Ising model on the bcc lattice, with J₁, J₂, W and h

The infinite bcc lattice consists of the integer points (x, y, z) with all three coordinates even or all odd, with metric R² = x² + y² + z². Each site has a spin σ = ±1, and H = Σ J σᵢσⱼ + Σ W σᵢσⱼσₖ − Σ h σᵢ, counting each pair once, with couplings labelled by symmetry class. W acts on every image of the right triangle (0,0,0), (2,0,0), (0,2,0) (12 per site).

class | R² | example | pairs per site
1 | 3 | (0,0,0) to (1,1,1) | 4
2 | 4 | (0,0,0) to (2,0,0) | 3

Bound the ground-state energy per site, E₀, for (J₁, J₂, W, h) = (3, 2, 1, 20), (5, 1, 1, 1), (6, 5, 1, 12), (5, 4, −1, 2) and (5, 2, 1, 25).

With spatial averages M = ⟨σ⟩, C = ⟨σᵢσⱼ⟩ and T = ⟨σᵢσⱼσₖ⟩, the energy per site is E = 4J₁C₁ + 3J₂C₂ + 12WT − hM. An inequality that holds in every state of a small cluster can be averaged over all the cluster's symmetry images. That makes it a linear constraint on these moments in any configuration, periodic or not. Below, a, b, c, … are the values on a cluster's sites, in order, and brackets give the classes of their pairs. Each step adds a constraint that the last optimum violates, and minimizes E again. The steps were picked from a wider search, with the final certificate known.

For (3, 2, 1, 20), E = −20M + 12C₁ + 6C₂ + 12T. Term by term, E ≥ −50 at the moments (M, C₁, C₂, T) = (1, −1, −1, −1).
On the pair a (0,0,0), b (1,1,1) [in class 1], L₁ = ⟨(1−a)(1−b)⟩ = 1 − 2M + C₁ ≥ 0. It was −2 at the last optimum; now linear programming gives E ≥ −30 at (0, −1, −1, −1).
On the triangle a (0,0,0), b (2,0,0), c (1,1,1) [ac, bc in class 1; ab in 2], ⟨(a+b+c)²⟩ = 3 + 4C₁ + 2C₂ ≥ 1, as the sum is odd, so L₂ = 1 + 2C₁ + C₂ ≥ 0. It was −2; now E ≥ −28 at (1/2, 0, −1, −1).
On (0,0,0), (2,0,0) [in class 2], L₃ = ⟨(1−a)(1−b)⟩ = 1 − 2M + C₂ ≥ 0. It was −1; now E ≥ −74/3 at (1/3, −1/3, −1/3, −1).
On the tetrahedron a (0,0,0), b (2,0,0), c (1,−1,1), d (1,1,1) [ac, ad, bc, bd in 1; ab, cd in 2], ⟨(a+b+c+d−1)²⟩ = 5 − 8M + 8C₁ + 4C₂ ≥ 1, so L₄ = 1 − 2M + 2C₁ + C₂ ≥ 0. It was −2/3; now E ≥ −22 at (1/2, 0, 0, −1).
On (0,0,0), (2,0,0), (0,2,0), add these lines, whose means follow the arrows:
  −(b + c) → −2M
  −(ab + ac) → −2C₂
  2abc → 2T
Over 2³ states the least sum is −2, so L₅ = 1 − M − C₂ + T ≥ 0. It was −1/2; now E ≥ −62/3 at (1/3, 0, −1/3, −1).
On the square a (0,0,0), b (2,0,0), c (0,2,0), d (2,2,0), add:
  ab + ac + bd + cd → 4C₂
  2(abc + abd + acd + bcd) → 8T
Over 2⁴ states the least sum is −4, so L₆ = 1 + C₂ + 2T ≥ 0. It was −4/3; now E ≥ −16 at (1/2, 0, 0, −1/2).
On a (0,0,0), b (2,0,0), c (0,2,0), d (2,2,0), e (1,1,1), add:
  −4(a + b + c + d) − 8e → −24M
  4(ae + be + ce + de) → 16C₁
  ab + ac + bd + cd → 4C₂
  2(abc + abd + acd + bcd) → 8T
Over 2⁵ states the least sum is −12, so L₇ = 3 − 6M + 4C₁ + C₂ + 2T ≥ 0. It was −1; now E ≥ −13 at (1/2, 1/4, 0, −1/2).
The certificate is E + 13 = (3/4)L₃ + (1/2)L₅ + (11/4)L₆ + 3L₇, in which no term is negative. From above, a search of periodic cells suggests σ = −1 only at (0,0,0), with periods (1,1,1), (−1,3,−1), (−1,−1,3) (4-site cell). Per cell 6 of 16 and 6 of 12 pairs are antiparallel, which matches the optimum, so E₀ = −13.
Relative to the ordering energy (a uniformly random configuration’s energy minus this one’s), 13, the gap went 285%, 131%, 115%, 90%, 69%, 59%, 23%, 0, and dropping one constraint reopens it to 7.7% (L₃), 7.7% (L₅), 38% (L₆) or 23% (L₇). For general couplings the multipliers are (6J₂ + 3h − 18J₁ − 12W)/8 on L₃, (12W + h − 6J₁ − 6J₂)/4 on L₅, (6J₂ + 36W − 2J₁ − h)/8 on L₆ and J₁ on L₇. Varying h alone, the proof holds for 18 ≤ h ≤ 42. Below 18 the structure is beaten by σ = −1 only where x + y + z ≡ 0 mod 3 (3-site cell), with moments (1/3, 0, −1/3, −1/3).

For (5, 1, 1, 1), E = −M + 20C₁ + 3C₂ + 12T. With L₁ to L₇, E ≥ −28 at (−1, −1, 1, −1).
On the sites of L₁, L₈ = ⟨(1+a)(1+b)⟩ = 1 + 2M + C₁ ≥ 0. It was −2; now E ≥ −150/7 at (−1/7, −5/7, 3/7, −5/7).
On the octahedron a (1,1,−1), b (0,0,0), c (2,0,0), d (0,2,0), e (2,2,0), f (1,1,1), add:
  4(a + f) → 8M
  4(ab + ac + ad + ae + bf + cf + df + ef) → 32C₁
  12af + bc + bd + ce + de → 16C₂
  2(bcd + bce + bde + cde) → 8T
Over 2⁶ states the least sum is −16, so L₉ = 2 + M + 4C₁ + 2C₂ + T ≥ 0. It was −6/7; now E ≥ −69/4 at (−1/4, −1/2, 1/2, −3/4).
The certificate is E + 69/4 = (55/8)L₅ + (1/8)L₆ + (1/2)L₈ + (39/8)L₉. Take σ = +1 only at (0,0,0), (2,0,0), (0,2,0), with periods (2,2,2), (2,−2,2), (−2,2,2) (8-site cell). Per cell 24 of 32 and 6 of 24 pairs are antiparallel, which matches the optimum, so E₀ = −69/4.
Relative to the ordering energy, 69/4, the gap went 62%, 24%, 0, and dropping one constraint reopens it to 34% (L₅), 0.48% (L₆), 4.3% (L₈) or 24% (L₉). As C₁ = −1/2 + (1/4)L₅ − (1/4)L₆ + (1/4)L₉, any configuration within ε of E₀ has −1/2 − 2ε ≤ C₁ ≤ −1/2 + (2/39)ε.

For (6, 5, 1, 12), E = −12M + 24C₁ + 15C₂ + 12T. With L₁ to L₉, E ≥ −183/11 at (1/11, −4/11, −1/11, −5/11).
On the sites of L₉, add:
  −4(a + b + c + d + e + f) → −24M
  4(ab + ac + ad + ae + bf + cf + df + ef) → 32C₁
  4af + 3(bc + bd + ce + de) → 16C₂
  2(bcd + bce + bde + cde) → 8T
Over 2⁶ states the least sum is −16, so L₁₀ = 2 − 3M + 4C₁ + 2C₂ + T ≥ 0. It was −4/11; now E ≥ −15 at (0, −1/2, 1/3, −2/3).
The certificate is E + 15 = 3L₆ + (3/2)L₉ + (9/2)L₁₀. Take σ = −1 only where x + y + z ≡ 0, 1 mod 4 (4-site cell, B32 order). Per cell 8 of 16 and 12 of 12 pairs are antiparallel, and the moments are (0, 0, −1, 0), so E₀ = −15.
Relative to the ordering energy, 15, the gap went 11%, 0, and dropping one constraint reopens it to 40% (L₆), 8.0% (L₉) or 11% (L₁₀). The simpler choice of σ = −1 only where x + y + z ≡ 0 mod 3 (3-site cell) has moments (1/3, 0, −1/3, −1/3), so the certificate's nonzero term is L₉ = 4/3, and it lies (3/2)·(4/3) = 2 above the lower bound.

For (5, 4, −1, 2), E = −2M + 20C₁ + 12C₂ − 12T. With L₁ to L₁₀, E ≥ −24 at (0, 0, −1, 1).
On the sites of L₅, add:
  −(b + c) → −2M
  ab + ac → 2C₂
  −2abc → −2T
Over 2³ states the least sum is −2, so L₁₁ = 1 − M + C₂ − T ≥ 0. It was −1; now E ≥ −22 at (0, −1/2, 0, 1).
On the sites of L₆, add:
  ab + ac + bd + cd → 4C₂
  −2(abc + abd + acd + bcd) → −8T
Over 2⁴ states the least sum is −4, so L₁₂ = 1 + C₂ − 2T ≥ 0. It was −1; now E ≥ −20 at (0, −1, 1, 1).
On the sites of L₉, add:
  −4(a + f) → −8M
  4(ab + ac + ad + ae + bf + cf + df + ef) → 32C₁
  12af + bc + bd + ce + de → 16C₂
  −2(bcd + bce + bde + cde) → −8T
Over 2⁶ states the least sum is −16, so L₁₃ = 2 − M + 4C₁ + 2C₂ − T ≥ 0. It was −1; now E ≥ −46/3 at (−1/9, −7/9, 1, 1).
On a (1,1,−1), b (0,0,0), c (2,0,0), d (0,2,0), e (2,2,0), f (−1,1,1), g (1,1,1), add:
  2(a + c + e + g) + b + d → 10M
  4(ac + ae + cg + eg) + 3(bf + df) + ab + ad + bg + dg → 26C₁
  6ag + 4ce → 10C₂
  −2(bcd + bce + bde + cde) − 6afg → −14T
Over 2⁷ states the least sum is −16, so L₁₄ = 8 + 5M + 13C₁ + 5C₂ − 7T ≥ 0. It was −14/3; now E ≥ −27/2 at (1/4, −1/2, 1/2, 3/4).
The certificate is E + 27/2 = (3/4)L₄ + (11/4)L₁₂ + 3L₁₃ + (1/2)L₁₄. Take σ = −1 only at (0,0,0), (2,0,0), (0,0,2), with periods (2,2,2), (2,−2,2), (−2,2,2) (8-site cell). Per cell 24 of 32 and 6 of 24 pairs are antiparallel, which matches the optimum, so E₀ = −27/2.
Relative to the ordering energy, 27/2, the gap went 78%, 63%, 48%, 14%, 0, and dropping one constraint reopens it to 14% (L₁₂), 6.7% (L₁₃) or 14% (L₁₄). Dropping just L₄ costs nothing. The simpler choice of σ = −1 only where x + y + z ≡ 0, 1 mod 4 (4-site cell, B32 order) has moments (0, 0, −1, 0), so the certificate's nonzero term is L₁₄ = 3, and it lies (1/2)·3 = 3/2 above the lower bound.

For (5, 2, 1, 25), E = −25M + 20C₁ + 6C₂ + 12T. With L₁ to L₁₄, E ≥ −16 at (0, −1/2, 1/3, −2/3).
On a (0,0,−2), b (2,0,−2), c (1,−1,−1), d (1,1,−1), e (0,−2,0), f (2,−2,0), g (0,0,0), k (2,0,0), l (0,2,0), m (2,2,0), o (1,−1,1), p (1,1,1), r (0,0,2), s (2,0,2), add:
  −2(a + b + e + f + l + m + r + s) − 8(c + d + o + p) − 12(g + k) → −72M
  4(cg + ck + dg + dk + go + gp + ko + kp) + 2(ac + ad + bc + bd + ce + cf + dl + dm + eo + fo + lp + mp + or + os + pr + ps) → 64C₁
  4gk + 3(cd + co + dp + op) → 16C₂
  6(cdo + cdp + cop + dop) + 2(abg + abk + agk + bgk + efg + efk + egk + fgk + gkl + gkm + gkr + gks + glm + grs + klm + krs) → 56T
Over 2¹⁴ states the least sum is −48, so L₁₅ = 6 − 9M + 8C₁ + 2C₂ + 7T ≥ 0. It was −2; now E ≥ −43/3 at (1/3, 0, −1/3, −1/3).
The certificate is E + 43/3 = (1/6)L₃ + (5/3)L₄ + (31/18)L₇ + (11/9)L₁₅. Take σ = −1 only where x + y + z ≡ 0 mod 3 (3-site cell). Per cell 6 of 12 and 6 of 9 pairs are antiparallel, which matches the optimum, so E₀ = −43/3.
Relative to the ordering energy, 43/3, the gap went 12%, 0, and dropping one constraint reopens it to 5.1% (L₇) or 12% (L₁₅). Dropping just L₃ or L₄ costs nothing. As C₂ = −1/3 + (2/3)L₃ + (2/3)L₄ − (7/9)L₇ + (2/9)L₁₅, any configuration within ε of E₀ has −1/3 − (14/31)ε ≤ C₂ ≤ −1/3 + 4ε.

The searches whose results were kept took 3 s.